Order of two Bloch levels at Γ in a base-centred orthorhombic lattice with space group Aea2

A particle in the infinite continuum has H = −∇² + V, with

V = 2.5 C₁ + 2 C₂ − 1.5 C₃
C₁ = cos x cos y cos z
C₂ = sin x sin 2y
C₃ = sin 2x sin y sin z

The coordinates are the phases bᵢ·r of the conventional cell's reciprocal basis, so ∇² = ∂x² + 0.75∂y² + 1.25∂z², with energies in units of ħ²b₁²/2m. Reciprocal vectors G = (h, j, l) have integer entries with j + l even, and |G|² = h² + 0.75j² + 1.25l².

At Bloch vector k = (0, 0, 0), sector A is even under (x, y, z) → (−x + π, y + π, z), and odd under (x + π, −y + π, z). Sector B is even under (−x, −y, z), and odd under (−x + π, y + π, z). Bound their lowest levels, E_A and E_B, and Δ = E_B − E_A.

Bounds are rounded outwards (lower ones down, upper ones up). Percentages, and bounds on Δ for this V, come from the printed numbers.

Term by term V ≥ −(2.5×1 + 2×1 + 1.5×1) = −6, and subdividing the cell proves V ≥ v = −3.08.

Sector A has symmetrized waves of kinetic energy 1, 3, 3, …, of which eleven are needed.

function | kinetic energy t | mean square
f₁ = sin x | 1 | 1/2
f₂ = cos x sin y sin z | 3 | 1/8
f₃ = cos x sin y cos z | 3 | 1/8
f₄ = sin 2y | 3 | 1/2
f₅ = sin 2x cos y sin z | 6 | 1/8
f₆ = sin 2x cos y cos z | 6 | 1/8
f₇ = cos 2x sin 2y | 7 | 1/4
f₈ = cos x sin 3y cos z | 9 | 1/8
f₉ = cos 3x sin y sin z | 11 | 1/8
f₁₀ = sin 2x cos 3y sin z | 12 | 1/8
f₁₁ = sin x cos 4y | 13 | 1/4

C₁f₁ = (1/2) f₆
C₂f₁ = (1/2) f₄ − (1/2) f₇
C₃f₁ = (1/2) f₂ − (1/2) f₉
Vf₁ = −0.75 f₂ + f₄ + 1.25 f₆ − f₇ + 0.75 f₉
C₁f₄ = (1/2) f₃ + (1/2) f₈
C₂f₄ = (1/2) f₁ − (1/2) f₁₁
C₃f₄ = (1/2) f₅ − (1/2) f₁₀
Vf₄ = f₁ + 1.25 f₃ − 0.75 f₅ + 1.25 f₈ + 0.75 f₁₀ − f₁₁

So f₁ has energy θ = 1, and squared couplings (after normalization) w₂ = 0.75²/4 = 0.140625, w₄ = 1² = 1, w₆ = 1.25²/4 = 0.390625, w₇ = 1²/2 = 0.5 and w₉ = 0.75²/4 = 0.140625. Orthogonal to f₁ and f₄, H ≥ t + v ≥ 3 − 3.08 = −0.08. So E = −0.36 is a lower bound if the Schur complement of H − E on f₁ and f₄ is nonnegative. Each other function lowers that by at most the product of its couplings over t + v − E, which leaves 1/2 × [[a, b], [b, c]], with
a = 1.36 − 0.140625/0.28 − 0.390625/3.28 − 0.5/4.28 − 0.140625/8.28 ≥ 0.604
c = 3.36 − 0.390625/0.28 − 0.140625/3.28 − 0.390625/6.28 − 0.140625/9.28 − 0.5/10.28 ≥ 1.796
b = 1
As a > 0 and ac ≥ b², E_A ≥ −0.36. From above, f₁ + u f₄ has energy (1 + 2 u + 3 u²)/(1 + u²), and u = −0.41 gives E_A ≤ 0.59.

Sector B starts at t = 1, 2, 2, …, of which twelve are needed.

function | t | mean square
g₁ = cos x | 1 | 1/2
g₂ = cos y cos z | 2 | 1/4
g₃ = sin x sin y cos z | 3 | 1/8
g₄ = sin x sin y sin z | 3 | 1/8
g₅ = cos x cos 2y | 4 | 1/4
g₆ = cos 2x cos y cos z | 6 | 1/8
g₇ = cos x cos 2z | 6 | 1/4
g₈ = sin 2x sin 2y | 7 | 1/4
g₉ = sin x sin 3y cos z | 9 | 1/8
g₁₀ = cos x cos 2y cos 2z | 9 | 1/8
g₁₁ = sin 3x sin y sin z | 11 | 1/8
g₁₂ = sin 2x sin 2y sin 2z | 12 | 1/8

C₁g₁ = (1/2) g₂ + (1/2) g₆
C₂g₁ = (1/2) g₈
C₃g₁ = (1/2) g₄ + (1/2) g₁₁
Vg₁ = 1.25 g₂ − 0.75 g₄ + 1.25 g₆ + g₈ − 0.75 g₁₁
C₁g₂ = (1/4) g₁ + (1/4) g₅ + (1/4) g₇ + (1/4) g₁₀
C₂g₂ = (1/2) g₃ + (1/2) g₉
C₃g₂ = (1/4) g₁₂
Vg₂ = 0.625 g₁ + g₃ + 0.625 g₅ + 0.625 g₇ + g₉ + 0.625 g₁₀ − 0.375 g₁₂

Here θ = 1, and w₂ = 1.25²/2 = 0.78125, w₄ = 0.75²/4 = 0.140625, w₆ = 1.25²/4 = 0.390625, w₈ = 1²/2 = 0.5 and w₁₁ = 0.75²/4 = 0.140625. Keeping g₁ and g₂, with E = −1.09 below 2 − 3.08:
a = 2.09 − 0.140625/1.01 − 0.390625/4.01 − 0.5/5.01 − 0.140625/9.01 ≥ 1.737
c = 1.545 − 0.25/1.01 − 0.1953125/2.01 − 0.1953125/4.01 − (89/256)/7.01 − (9/256)/10.01 ≥ 1.098
b = 0.625
As a > 0 and ac ≥ b², E_B ≥ −1.09. From above, g₁ + u g₂ has energy (1 + 1.25 u + u²)/(1 + 0.5 u²), and u = −0.82 gives E_B ≤ 0.49.

So far −1.68 ≤ Δ ≤ 0.85, which leaves the order open. Now let P project on a sector's n functions of least kinetic energy, listed above or not. Ritz's upper bound ignores the rest. Schur's lower bound keeps the couplings to them, but lowers V to −3.08 among them. Aronszajn's lowers W = V + 3.08 ≥ 0 to WP(PWP)⁻¹PW, and also bounds the second level, which Temple's inequality needs.

sector | n | Ritz (upper) | Schur | Aronszajn | Temple | (upper − best lower)/splitting | time
A | 1 | 1.00 | −0.81 | −0.51 | no bound | 992% | 3 ms
A | 4 | 0.52 | 0.21 | 0.25 | −2.26 | 177% | 4 ms
A | 9 | 0.44 | 0.28 | 0.30 | 0.03 | 92% | 4 ms
A | 25 | 0.357 | 0.343 | 0.344 | 0.295 | 8.5% | 6 ms
A | 57 | 0.34698 | 0.34672 | 0.34673 | 0.34432 | 0.16% | 12 ms
A | 127 | 0.34675376 | 0.34675325 | 0.34675326 | 0.34674413 | 0.00033% | 34 ms
B | 1 | 1.00 | −1.45 | −1.19 | no bound | 1439% | 5 ms
B | 3 | 0.49 | −0.57 | −0.34 | no bound | 545% | 5 ms
B | 10 | 0.31 | 0.13 | 0.15 | −0.44 | 105% | 5 ms
B | 27 | 0.1968 | 0.1940 | 0.1942 | 0.1677 | 1.7% | 7 ms
B | 61 | 0.19470 | 0.19453 | 0.19453 | 0.19186 | 0.11% | 12 ms
B | 141 | 0.19455551 | 0.19455516 | 0.19455516 | 0.19454414 | 0.00023% | 39 ms

Hence −0.15219860 ≤ Δ ≤ −0.15219775, and B is lower. Among all the levels at this k (uncertified), E_A is band 3 and E_B is band 2.

First-order perturbation theory gives Δ = 0, missing the splitting. Second order gives 1 − 1.140625/2 − 0.390625/5 − 0.5/6 − 0.140625/10 ≈ 0.254 for A, which is provably too low, by about 61% of |Δ|. For B it gives 1 − 0.78125/1 − 0.140625/2 − 0.390625/5 − 0.5/6 − 0.140625/10 ≈ −0.027, which is provably too low, by about 146% of |Δ|.

With λV in place of V, the two unrounded second-order sums predict Δ ≈ −0.2813 λ².

λ | predicted | certified Δ
−1 | −0.281 | [−0.153, −0.152]
0.25 | −0.0176 | [−0.0166, −0.0165]
0.5 | −0.0703 | [−0.0572, −0.0571]
1 | −0.281 | [−0.153, −0.152]
2 | −1.13 | [−0.287, −0.286]
4 | −4.50 | [−0.392, −0.391]